Rydberg blockade on an 18-site patch of the triangular lattice, at detuning Δ = 6

18 atoms sit on a triangular grid of spacing 1 (dots are empty):
   .   .   1   .   .
 .   .   2   3   .   .
   .   4   5   6   .
 7   8   9  10  11  12
   .  13  14  15   .
 .   .  16  17   .   .
   .   .  18   .   .
A radius of 1.3 blockades 35 pairs. No such pair may be doubly excited. In units of half the Rabi frequency, H = −Σ σˣᵢ − Δk on the allowed configurations, where k counts excited atoms and Δ = 6. Bound the lowest energy E₀.

Bounds, including those on Hψ/ψ, ⟨k⟩ and the cliques' levels, are rounded outwards (lower ones down, upper ones up) unless marked ≈. Widths come from the printed bounds.

Keeping the blockade only inside the cliques {1,3}, {2,4,5}, {6,10,11}, {7}, {8,9,13}, {12}, {14,15,17}, {16,18} enlarges the space, which can only lower the energy. Each clique is then a superatom whose drive grows as √size, with lowest level −(6 + √(36 + 4×3))/2 > −6.465, −(6 + √(36 + 4×2))/2 > −6.317 and −(6 + √(36 + 4×1))/2 > −6.163, so E₀ ≥ −4×6.465 − 2×6.317 − 2×6.163 = −50.82.

Off-diagonal elements are ≤ 0, so E₀ ≥ min Hψ/ψ for any ψ > 0 (Barta). The N(k) configurations with k excitations leave at most F(k) atoms free to be excited. Take ψ = 2.7ᵏ. Then Hψ/ψ (last column) is lowest for an excited set that leaves the most free:
k | N | such a set | its free atoms | F | −k/2.7 − 6k − 2.7F ≥
0 | 1 | {} | {1…18} | 18 | −48.6
1 | 18 | {7} | {1…6,9…18} | 16 | −49.58
2 | 118 | {7,12} | {1…6,9,10,13…18} | 14 | −50.55
3 | 360 | {1,7,12} | {4,5,6,9,10,13…18} | 11 | −48.82
4 | 542 | {1,4,7,12} | {6,10,13…18} | 8 | −47.09
5 | 398 | {1,4,6,7,12} | {13…18} | 6 | −48.06
6 | 140 | {1,4,6,7,12,13} | {15,17,18} | 3 | −46.33
7 | 22 | {1,4,6,7,12,13,15} | {18} | 1 | −47.3
8 | 1 | {1,4,6,7,12,13,15,18} | {} | 0 | −50.97
So this ψ gives E₀ ≥ −50.97. From above, ψ = 16ᵏ weights the rows by N×256ᵏ, mostly k = 7 (7.9%) and k = 8 (91.9%). The unrounded weights give ⟨k⟩ ≥ 7.917, so E₀ ≤ −(6 + 2/16)⟨k⟩ ≤ −48.49.

Now let ψ be any function of k. Barta gives E₀ ≥ −49.44 if every ratio r(k) = ψ(k+1)/ψ(k) has F(k)r(k) ≤ 49.44 − 6k − k/r(k−1). Rounding each down:
  r(0) = 49.44/18 → 2.746
  r(1) = (49.44 − 6 − 1/2.746)/16 → 2.692
  r(2) = (49.44 − 12 − 2/2.692)/14 → 2.621
  r(3) = (49.44 − 18 − 3/2.621)/11 → 2.754
  r(4) = (49.44 − 24 − 4/2.754)/8 → 2.998
  r(5) = (49.44 − 30 − 5/2.998)/6 → 2.962
  r(6) = (49.44 − 36 − 6/2.962)/3 → 3.804
  r(7) = (49.44 − 42 − 7/3.804)/1 → 5.599
and finally 49.44 − 48 − 8/5.599 ≈ 0.011 ≥ 0. This is a tridiagonal eigenproblem with squared off-diagonals (k+1)F(k) = 18, 32, 42, 44, 40, 36, 21, 8. Rayleigh's upper bound replaces F(k) by its mean (k+1)N(k+1)/N(k), giving 18, 2²×118/18 ≈ 26.2, 3²×360/118 ≈ 27.5, 4²×542/360 ≈ 24.1, 5²×398/542 ≈ 18.4, 6²×140/398 ≈ 12.7, 7²×22/140 ≈ 7.70, 8²×1/22 ≈ 2.91.

Or each excited atom brings its own factor:
atoms | neighbours | factor | true occupation ≈
7, 12 | 7: {8} | 5.86 | 0.97
1, 18 | 1: {2,3} | 5.62 | 0.97
2, 3, 16, 17 | 2: {1,3,4,5} | 0.45 | <0.0001
4, 6, 13, 15 | 4: {2,5,8,9} | 5.63 | 0.97
8, 11 | 8: {4,7,9,13} | 0.31 | <0.0001
5, 14 | 5: {2,3,4,6,9,10} | 0.3 | <0.0001
9, 10 | 9: {4,5,8,10,13,14} | 0.45 | <0.0001
Of the 1600 configurations, none is worse than the first of these three:
  {1,5,8,11,14,18} excited, none free: −36 − 2/5.62 − 2/0.3 − 2/0.31 ≥ −49.475
  {1,4,6,7,12,13,15,18} excited, none free: −48 − 2/5.62 − 4/5.63 − 2/5.86 ≥ −49.408
  {7,12} excited, {1…6,9,10,13…18} free: −12 − 2/5.86 − 2×5.62 − 6×0.45 − 4×5.63 − 2×0.3 ≥ −49.402
So E₀ ≥ −49.475, against −50.97 with one factor.

Barta's and Rayleigh's bounds, each optimized separately, with parameters counted after symmetry and widths relative to the 1.29907 that driving provably gains below −48:
  ψ(k), from the two tridiagonal eigenvalues (8 parameters): [−49.4312, −48.4977], 72%
  a factor per excited atom (7 parameters): [−49.4071, −49.2990], 8.3%
  × a function of k (14 parameters): [−49.3068, −49.2990], 0.60%
  × a factor per free atom (19 parameters, 0.4 s): [−49.29918, −49.29907], 0.0085%
  × pair factors at distance 2 in the blockade graph (32 parameters, 0.5 s): [−49.299133, −49.299070], 0.0048%
  eigenvector (all 1600 configurations): [−49.299071, −49.299070]

With 32 parameters, the ψ found by minimizing ⟨H⟩ has min Hψ/ψ ≈ −51.05, while Barta's best ψ has ⟨H⟩ ≈ −49.299065.

Eigenvectors also give E₀ ≥ −47.3527 at Δ = 5.75 and −51.2496 at 6.25. By concavity in Δ, the ground state's ⟨k⟩ lies between 4(49.29907 − 47.3527) = 7.78548 and 4(51.2496 − 49.29907) = 7.80212. So a measurement finds the one maximum independent set with probability ≥ ⟨k⟩ − 7 ≥ 0.78548 (numerically 0.81).